When does the well e^(−r) − e^(−6r)/2 first bind in the s wave? Pointwise and averaged bounds

Take H = −∇² − g v(r) (ħ = 1, mass ½) in the continuum in three dimensions, with v(r) = e^(−r) − e^(−6r)/2. Bound states with ℓ = 0 appear at g = g₁, g₂, …. Write the radial function at zero energy as f/r, and bound g₁ by iterating from f₀ = 1 − e^(−r). Compare the start 1 − e^(−3r), and the case of v multiplied by e^(−r).

Bounds are rounded outwards (lower ones down, upper ones up), and Temple's parameter ρ is rounded down. Errors and gaps come from the printed numbers.

Let h = Gf be the bounded solution of −h″ = v f with h(0) = 0. G has a positive kernel and eigenvalues 1/gⱼ, so g₁ lies between the extremes of f/Gf for any positive f (Collatz–Wielandt). Put fₙ₊₁ = Gfₙ.

v f₀ = e^(−r) − e^(−2r) − e^(−6r)/2 + e^(−7r)/2
f₁ = 2633/3528 − e^(−r) + e^(−2r)/4 + e^(−6r)/72 − e^(−7r)/98
f₀/f₁ has its minimum 1/(2633/3528) = 3528/2633 ≈ 1.3399 at r = ∞, and has its maximum, from the slopes, 1/(41/84) = 84/41 ≈ 2.0488 at r = 0. Indeed f₀ − (3528/2633)f₁ = z(1 − z)(895 + 13z + 13z² + 13z³ + 13z⁴ − 36z⁵)/2633 ≥ 0, with z = e^(−r).
v f₁ = 2633e^(−r)/3528 − e^(−2r) + e^(−3r)/4 − 2633e^(−6r)/7056 + 37e^(−7r)/72 − 53e^(−8r)/392 − e^(−12r)/144 + e^(−13r)/196
f₂ = 59766419/114476544 − 2633e^(−r)/3528 + e^(−2r)/4 − e^(−3r)/36 + 2633e^(−6r)/254016 − 37e^(−7r)/3528 + 53e^(−8r)/25088 + e^(−12r)/20736 − e^(−13r)/33124
f₁/f₂ has its minimum (2633/3528)/(59766419/114476544) = 85435584/59766419 ≈ 1.4295 at r = ∞, and has its maximum, from the slopes, (41/84)/(25457/78624) = 38376/25457 ≈ 1.5075 at r = 0. Then f₃ and f₄ are found in the same way, but not written out.

G is symmetric, so aᵢ₊ⱼ = ∫₀^∞ v fᵢ fⱼ dr depends only on i + j, and each aₖ/aₖ₊₁ is a Rayleigh quotient above g₁.
a₀ = 1 − 1 + 1/3 − 1/12 + 1/7 − 1/16 = 37/112 ≈ 0.3303571
a₁ = 1739221/7705152 ≈ 0.2257218, a₀/a₁ = 2545452/1739221 ≈ 1.463559
a₂ ≈ 0.15502079, a₁/a₂ ≈ 1.456075
a₃ ≈ 0.10656024, a₂/a₃ ≈ 1.454771
a₄ ≈ 0.073260734, a₃/a₄ ≈ 1.454534

Temple's inequality needs a number ρ ≤ g₂. Here Tr G = ∫ r v dr = 71/72 ≈ 0.98611, so g₁ ≤ a₁/a₂ ≤ 1.457 gives g₂ ≥ 1/(71/72 − 1/1.457) ≥ 3.33. With ρ = 3.33, g₁ ≥ (ρaₖ₊₁ − aₖ)/(ρaₖ₊₂ − aₖ₊₁) if the numerator is positive, and k = 0 gives about 0.421297/0.290497. The row for fₙ gives the extremes of fₙ₋₁/fₙ, and then Temple's lower and Rayleigh's upper bound from the unrounded moments up to a₂ₙ, each pair with its relative gap.

iterate | least ratio | greatest | gap/g₁ | Temple | Rayleigh | gap/g₁
f₁ | 1.33 | 2.05 | 50% | 1.4502 | 1.4561 | 0.41%
f₂ | 1.429 | 1.508 | 5.4% | 1.45434 | 1.454535 | 0.013%
f₃ | 1.4494 | 1.4629 | 0.93% | 1.4544756 | 1.4544820 | 0.00044%
f₄ | 1.45350 | 1.4560 | 0.17% | 1.45447994 | 1.454480169 | 0.000016%

A validated node count gives 1.454480102 < g₁ < 1.454480103, and g₂ ≈ 7.781. Measured from the middle of that interval, the last step divided the least ratio's error by 5.2 and Rayleigh's by 29. Knowing g₂ ≥ 7.78 would raise Temple's bound at f₂ to 1.45447951, and cut its error from 0.0096% to 0.000041%.

Starting instead from f₀ = 1 − e^(−3r):
v f₀ = e^(−r) − e^(−4r) − e^(−6r)/2 + e^(−9r)/2
f₁ = 1205/1296 − e^(−r) + e^(−4r)/16 + e^(−6r)/72 − e^(−9r)/162
f₀/f₁ has its minimum 1/(1205/1296) = 1296/1205 ≈ 1.0755 at r = ∞, and has its maximum, from the slopes, 3/(13/18) = 54/13 ≈ 4.1538 at r = 0. Indeed f₀ − (1296/1205)f₁ = z(1 − z)(1296 + 1296z + 91z² + 10z³ + 10z⁴ − 8z⁵ − 8z⁶ − 8z⁷)/1205 ≥ 0, with z = e^(−r).
v f₁ = 1205e^(−r)/1296 − e^(−2r) + e^(−5r)/16 − 1205e^(−6r)/2592 + 37e^(−7r)/72 − 97e^(−10r)/2592 − e^(−12r)/144 + e^(−15r)/324
f₂ = 51777281/76204800 − 1205e^(−r)/1296 + e^(−2r)/4 − e^(−5r)/400 + 1205e^(−6r)/93312 − 37e^(−7r)/3528 + 97e^(−10r)/259200 + e^(−12r)/20736 − e^(−15r)/72900
f₁/f₂ has its minimum (1205/1296)/(51777281/76204800) = 70854000/51777281 ≈ 1.3684 at r = ∞, and has its maximum, from the slopes, (13/18)/(78763/181440) = 131040/78763 ≈ 1.6637 at r = 0.
a₀ = 1 − 1/2 − 1/12 + 1/7 + 1/9 − 1/24 = 317/504 ≈ 0.6289683
a₁ = 16867169/42456960 ≈ 0.3972769, a₀/a₁ = 26704080/16867169 ≈ 1.583199
a₂ ≈ 0.2691625, a₁/a₂ ≈ 1.475974
So a₁/a₂ gives g₁ ≤ 1.476, an error of 1.5% instead of 0.11%, and f₁/f₂ lies between 1.368 and 1.67, a gap of 21% instead of 5.4%.

For v multiplied by e^(−r), from f₀ = 1 − e^(−r):
v f₀ = e^(−2r) − e^(−3r) − e^(−7r)/2 + e^(−8r)/2
f₁ = 7705/56448 − e^(−2r)/4 + e^(−3r)/9 + e^(−7r)/98 − e^(−8r)/128
f₀/f₁ has an interior minimum just above 5.66 at r ≈ 0.54, and has its maximum 1/(7705/56448) = 56448/7705 ≈ 7.3262 at r = ∞.
v f₁ = 7705e^(−2r)/56448 − e^(−4r)/4 + e^(−5r)/9 − 7705e^(−7r)/112896 + 53e^(−9r)/392 − 73e^(−10r)/1152 − e^(−14r)/196 + e^(−15r)/256
f₂ = 3512759/155584800 − 7705e^(−2r)/225792 + e^(−4r)/64 − e^(−5r)/225 + 7705e^(−7r)/5531904 − 53e^(−9r)/31752 + 73e^(−10r)/115200 + e^(−14r)/38416 − e^(−15r)/57600
f₁/f₂ has an interior minimum just above 5.88 at r ≈ 0.28, and has its maximum (7705/56448)/(3512759/155584800) = 84947625/14051036 ≈ 6.0456 at r = ∞.
a₀ = 1/2 − 2/3 + 1/4 − 1/14 + 1/8 − 1/18 = 41/504 ≈ 0.08134921
a₁ ≈ 0.0136527039, a₀/a₁ ≈ 5.958469
a₂ ≈ 0.00229809422, a₁/a₂ ≈ 5.940881
a₃ ≈ 0.000386981675, a₂/a₃ ≈ 5.938509
a₄ ≈ 0.0000651689362, a₃/a₄ ≈ 5.938131
Tr G = 47/196 ≈ 0.23980 and g₁ ≤ a₁/a₂ ≤ 5.941 allow ρ = 13.9. Temple's quotient at f₂ is about 0.00308095/0.000518867, so the moments give 5.93784 ≤ g₁ ≤ 5.938131, while f₁/f₂ lies between 5.880 and 6.05. These gaps are 0.0049% and 2.9% of the node count's g₁ ≈ 5.938.